Zero-point isotope shift between ¹⁴N³⁵Cl⁻ and ¹⁴N³⁷Cl⁻

The ⁴Σ⁻ state of ¹⁴N³⁵Cl⁻, not rotating and with electron spin ignored, is modelled in cm⁻¹ on the whole line by

H = −3.79334 d²/dx² + V, V = 1568y² + 20y³ − 30y⁴ − 30y⁵, y = 1 − e⁻ˣ < 1.

Here x = 1.5(r − 2.761) for a bond length r in Å, and the reduced mass 9.99902 u gives the kinetic coefficient K = 3.79334. V was fitted to B3LYP/def2-TZVPPD energies from 2.44 to 3.42 Å (rms error 0.6 cm⁻¹ about its unrounded minimum) and made to keep a single well outside that range; the rounded numbers define H.

For ¹⁴N³⁷Cl⁻ (reduced mass 10.1559 u) V is the same and K = 3.73474. With E(K) the lowest eigenvalue, bound Δ = E(3.79334) − E(3.73474), and the rms spread of r in ¹⁴N³⁵Cl⁻. All claims are about this model, not about experiment.

Bounds, including derived ones and any figure marked "at least", are rounded outwards (lower ones down, upper ones up). Percentages of Δ come from the printed bounds, and ⟨V⟩ is the printed upper bound less the kinetic energy.

Sturm's theorem gives V ≥ 1528y², a Morse curve, so at each K used below

E(K) ≥ √(1528K) − K/4.

This is 75.184 for ¹⁴N³⁵Cl⁻ and 74.608 for ¹⁴N³⁷Cl⁻. The state exp(−px − be⁻ˣ) has kinetic energy Kp/2. For ¹⁴N³⁵Cl⁻, p = 19.81 and b = 20.3 give 37.573033 and ⟨V⟩ ≈ 38.562045, so E ≤ 76.135078, with energy variance 0.03299. For ¹⁴N³⁷Cl⁻, p = 20.01 and b = 20.5 give 37.366074 and ⟨V⟩ ≈ 38.186366, so E ≤ 75.552440, with energy variance 0.08403. From V ≥ 1520y², the next levels are at least 219.2 and 217.6. Temple's inequality subtracts 0.03299/143.06 and 0.08403/142.05, leaving the lower bounds 76.134846 and 75.551848.

Subtracting gives −0.4 ≤ Δ ≤ 1.6 with the Morse bound, which does not even fix the sign. But H is linear in K, so E(K) is concave, and the slope Δ/0.0586 lies between those of chords reaching a distance h further out on either side, to fictitious masses. Errors in E are then multiplied by 0.0586/h, while curvature costs more as h grows. With h = 2, the Morse formula gives E(5.79334) ≥ 92.637 and E(1.73474) ≥ 51.051, so

(92.637 − 76.135078)/2 ≤ Δ/0.0586 ≤ (75.55244 − 51.051)/2, or 0.48 ≤ Δ ≤ 0.72.

The table repeats this with three grades of bound on E, each also calculated at the fictitious masses. The last multiplies the trial state by a sextic in y (5 ms per mass), which gives [76.1350144, 76.1350147] and [75.5522320, 75.5522323] for the two real ones.

Δ from | Morse | Temple | Temple, 7 functions
subtraction | [−0.4, 1.6] | [0.58240, 0.58323] | [0.5827821, 0.5827827]
h = 2 | [0.48, 0.72] | [0.51, 0.70] | [0.51, 0.70]
h = 0.6 | [0.45, 0.70] | [0.558, 0.612] | [0.558, 0.612]
h = 0.1 | [0.0, 1.2] | [0.576, 0.590] | [0.576, 0.590]
h = 0.04 | [−0.9, 2.0] | [0.5785, 0.5875] | [0.5789, 0.5868]
h = 0.007 | [−8, 9] | [0.577, 0.590] | [0.5801, 0.5855]

With the Morse bound, chords at h = 2 narrow the width from 343% of Δ to 41%. With Temple's, subtraction (0.14% of Δ) beats the best chords (1.5%, at h = 0.04). With 7 functions, subtraction (0.00010% of Δ) beats the best chords (0.93%, at h = 0.007). The table's best ends give 0.5827821 ≤ Δ ≤ 0.5827827 cm⁻¹. The harmonic rule √1568·(√3.79334 − √3.73474) = 0.598022 is too high by at least 0.015; less the Morse term 0.0586/4 it is 0.583372, too high by at least 0.00058.

The slope dE/dK is ⟨−d²/dx²⟩. Chords to K = 3.79334 ± 0.004, with 11 functions, put it between 9.9028 and 9.9083, so Heisenberg's inequality gives Var x ≥ 1/(4·9.9083). In the other direction, the sum rule Σₙ(Eₙ − E₀)|x₀ₙ|² = 3.79334 gives Var x ≤ 3.79334/(E₁ − E₀). From V ≥ 1528y², E₂ ≥ 356, and Lehmann's method with 10 functions proves E₁ − E₀ ≥ 146.567. Dividing by the scale 1.5 Å⁻¹, the rms spread of r in ¹⁴N³⁵Cl⁻ lies in [10.58, 10.73] pm. A grid solution has 10.66 pm, with 2.6% of the sum rule beyond n = 1 (both uncertified). The harmonic value 10.455 pm is too low by at least 0.12 pm.

Gaps and ratios use the printed bounds unless stated. Intermediate decimals and uncertified values are each rounded from full precision.